Casimir inequalities for a spin-½ Heisenberg strip with four sites, one square and two pendant spins per cell

Each cell n ∈ ℤ has spins aₙ, bₙ, cₙ and dₙ of length ½ (ħ = 1), and

H = Σₙ [aₙ·bₙ + cₙ·dₙ + bₙ·cₙ + bₙ·bₙ₊₁ + cₙ·cₙ₊₁].

Bound the ground-state energy per cell, e, in exact rationals by adding angular momenta.

Bounds and percentage ranges are rounded outwards (lower ends down, upper ends up). The gap and percentages come from the printed bounds.

Averaged over n, let x = ⟨aₙ·bₙ + cₙ·dₙ⟩/2, y = ⟨bₙ·cₙ⟩ and z = ⟨bₙ·bₙ₊₁ + cₙ·cₙ₊₁⟩/2, so that e = 2x + y + 2z. A block here is two groups of spins, with one coupling inside each and one between them. The pairs in a group of total length A add up to [A(A + 1) − Σs(s + 1)]/2, and groups of lengths A ≥ B have a scalar product in [−B(A + 1), AB]. A block's lowest level, averaged over its images under the lattice's symmetries, is a linear inequality on the means, and a linear program combines these.

Single bonds give x ≥ −3/4, y ≥ −3/4 and z ≥ −3/4, so e ≥ −3/2 − 3/4 − 3/2 = −15/4 = −3.75.

Blocks of three spins:
- b₁·(a₁ + c₁) ≥ −½×(1 + 1), so x + y ≥ −1 (the last optimum had −3/2).
- b₂·(b₁ + a₂) ≥ −½×(1 + 1), so x + z ≥ −1 (was −3/2).
- b₁·(c₁ + b₂) ≥ −½×(1 + 1), so y + z ≥ −1 (was −3/2).
Then e = (1/2)(x + y) + (3/2)(x + z) + (1/2)(y + z) ≥ −1/2 − 3/2 − 1/2 = −5/2 = −2.5. An optimal point is x = −1/2, y = −1/2, z = −1/2.

Blocks of four spins:
- b₂·(b₁ + a₂ + b₃) ≥ −½×(3/2 + 1), so x + 2z ≥ −5/4 (was −3/2).
Then e = (x + y) + (x + 2z) ≥ −1 − 5/4 = −9/4 = −2.25. An optimal point is x = −3/4, y = −1/4, z = −1/4. Such blocks of five or six gain nothing in x, y and z alone.

All two-group blocks of up to six among nine consecutive spins (ordered a₁, b₁, c₁, d₁, a₂, …), with 16 unknowns, stay at −9/4.

From above, take products of blocks in which two groups at full length are coupled to their least total spin. The projection theorem gives the moments, and a bond between blocks has their product. Periods of 1 and 2 cells were searched.
- Single spins, repeated every two cells: point a₁, c₁, b₂, d₂ up and b₁, d₁, a₂, c₂ down. Then x = −1/4, y = −1/4 and z = −1/4, so e ≤ −5/4 = −1.25.
- Pairs, repeated every cell: couple a₁ with b₁ to a singlet, so that ⟨a₁·b₁⟩ = −3/4; likewise c₁ with d₁. Then x = −3/4, y = 0 and z = 0, so e ≤ −3/2 = −1.5.
- Up to five spins: nothing lower was found.

Numerically, locally translation-invariant density matrices on 11 spins certify e ≥ −1.893 (1 s for the best cluster tried), and a matrix-product state of bond dimension 32 certifies e ≤ −1.843 (1 s). The gap between the rational bounds −9/4 and −3/2 is 0.750, about 41% of |e| ≈ 1.843. By the numerical bounds, the rational lower bound's own error is 47 to 55% of that gap.

The matrix-product state has x = −0.567, y = −0.251 and z = −0.229 (uncertified). Its excess over −9/4 is the sum of each inequality's slack times its multiplier:

inequality | slack | multiplier | product
x + y ≥ −1 | 0.182 | 1 | 0.182
x + 2z ≥ −5/4 | 0.225 | 1 | 0.225

These products, from the rounded means, add up to 0.407.

With coupling J on the z bonds, e = 2x + y + 2Jz. Other blocks then matter too:
- b₁·(a₁ + c₁ + b₂) ≥ −½×(3/2 + 1), so x + y + z ≥ −5/4.
- b₂·(b₁ + a₂ + c₂ + b₃) ≥ −½×(2 + 1), so x + y + 2z ≥ −3/2.
- b₂·(b₁ + b₃) ≥ −½×(1 + 1), so z ≥ −1/2.

J | optimal x, y, z | e ≥
0 to 2 | −3/4, −1/4, −1/4 | −7/4 − (1/2)J
2 to 4 | −1/4, −1/4, −1/2 | −3/4 − J